Bose–Bose mixture on the hexagonal diamond lattice at filling 1/2 + 1/2

Each site of the infinite hexagonal diamond lattice (puckered honeycomb layers, joined by axial bonds) holds any number of bosons a and b, with n = n_a + n_b. A site has 3 layer bonds and 1 axial bond.
H = −Σ_layer K_ij − ½ Σ_axial K_ij + Σ u_i, with K_ij = a_i†a_j + ¼b_i†b_j + h.c. and u = 10n_a(n_a − 1) + 10n_b(n_b − 1) + 10n_a n_b.
Bound e, the lowest energy per site at mean density ⟨n_a⟩ = 1/2 and ⟨n_b⟩ = 1/2.

Bounds and percentage ranges are rounded outwards (lower ends down, upper ends up). Gaps and other percentages come from the printed numbers.

Anderson's bound writes H as a sum of overlapping cluster Hamiltonians h, each at least its lowest level. A chemical potential handles the density: replacing u by v = u − 0.4n_a − 1.9n_b shifts e by −1.15. Each h conserves N = Σ n, so small N can be diagonalized (levels at or near the minimum are rounded down, to certified floors). For the tail of large N, h is bounded by a sum of one-site floors, since K_ij ≤ κ_i + κ_j with κ = n_a + ¼n_b, and minimizing over the composition gives u ≥ (15/2)n² − 10n. Of the coefficients of n_a and n_b, the lower is used for n.
A layer bond has h = −K₁₂ + (2/7)(v₁ + v₂). On |a, b⟩, |ab, 0⟩ (symmetrized) it is [−23/35, −5/4; −5/4, 2.2]. For N = 0…3 the lowest levels, with their (N_a, N_b), are 0, −1.114 (1, 0), −1.1292 (0, 2), 0.604 (1, 2). For whole n the floor is (15/7)n² − (139/35)n ≥ 3n − 188/35 on each end, so h ≥ 3N − 376/35, which is at least 1.2571 from N = 4 on.
An axial bond has 1/2 times the h of a layer bond.
So e ≥ 1.15 + 3/2 × (−1.1292) + 1/2 × (−0.5646) ≥ −0.827.

For the star of bonds around a site, let h be 0.72u − 3.39n_a − 3.64n_b at the centre, plus the mean of 0.25u − 0.56n_a − 0.83n_b − 1.5K over its 3 layer neighbours, plus 0.03u + 0.03n_a − 0.01n_b − 0.25K for its axial neighbour. For N = 0…8 the lowest levels, with their (N_a, N_b), are 0, −3.655 (0, 1), −4.098 (2, 0), −4.394 (3, 0), −4.5448 (3, 1), −4.5449 (2, 3), −4.273 (3, 3), −3.881 (3, 4), −3.325 (4, 4), and none is below −2.600 from there to N = 12. For whole n the floor is 5.4n² − 12.34n ≥ 1.6n − 8.54 on the centre, 0.625n² − 1.52n ≥ 1.6n − 3.74 on each of 3 tips and 0.225n² − 0.52n ≥ 1.6n − 4.975 on one tip, so h ≥ 1.6N − 24.735, which is at least −3.935 from N = 13 on. The stars add up to H with u replaced by u − 3.92n_a − 4.48n_b, so e ≥ 4.2 − 4.5449 ≥ −0.345.

Trial states bound e from above. The best Gutzwiller product of one-site states that was found has probabilities P(0), P(1), … ≈ 0.020, 0.961, 0.019, <0.001, … with |⟨a⟩| = 0.24 and |⟨b⟩| = 0.20. From its unrounded amplitudes, on-site energy 0.2232 and hopping −0.2317 give e ≤ −0.008. Products of clusters of 2 sites, holding 1/3 of the layer bonds, give −0.076. Those of 3 sites, holding 4/9 of the layer bonds, give −0.097.

In the table, a cluster's bonds first have equal weights within a class, each with its share of its ends. Then each u, n_a, n_b and bond gets its own weight. The chemical potential is optimized for every entry. Sectors up to the listed N (lower for a row's smaller clusters) are certified one by one, on symmetric states, which hold the lowest level by Perron–Frobenius. An asterisk means that the tail's floor is reached, so a higher N could do better. Gaps from the reweighted bounds to −0.097 are relative to T = 0.193, the size of the hopping energy in the cluster product.
clusters | sites | N ≤ | states in the largest sector | e ≥ (equal) | e ≥ (reweighted) | gap | seconds
bonds | 2, 2 | 18 | 50 | −0.822 | −0.822 | 376% | 1
pairs of adjacent bonds of one class + axial bonds | 3, 2 | 7 | 78 | −0.597 | −0.565 | 242% | 0.4
stars | 5 | 12 | 8648 | −0.386 | −0.343* | 127% | 19

For the stars, leaving the weights of n or of u unoptimized gives −0.362 or −0.383. With all weights free, also making equivalent sites agree on every P(n) up to n = 4 gives −0.340. Thus −0.340 ≤ e ≤ −0.097, and the Gutzwiller bound is too high by 46% to 173% of T.

With the hopping scaled by s, using reweighted pairs of adjacent bonds of one class + axial bonds:
s | e ≥ | Gutzwiller e ≤
1/4 | −0.034 | 0.000
1/2 | −0.140 | 0.000
3/4 | −0.319 | 0.000
5/4 | −0.867 | −0.140
3/2 | −1.216 | −0.375
2 | −2.010 | −1.010
As e is concave in s, the true hopping energy at s = 1 is at least (−2.01 + 0.097)/1 = −1.913 and at most (−0.097 + 0.034)/0.75 = −0.084.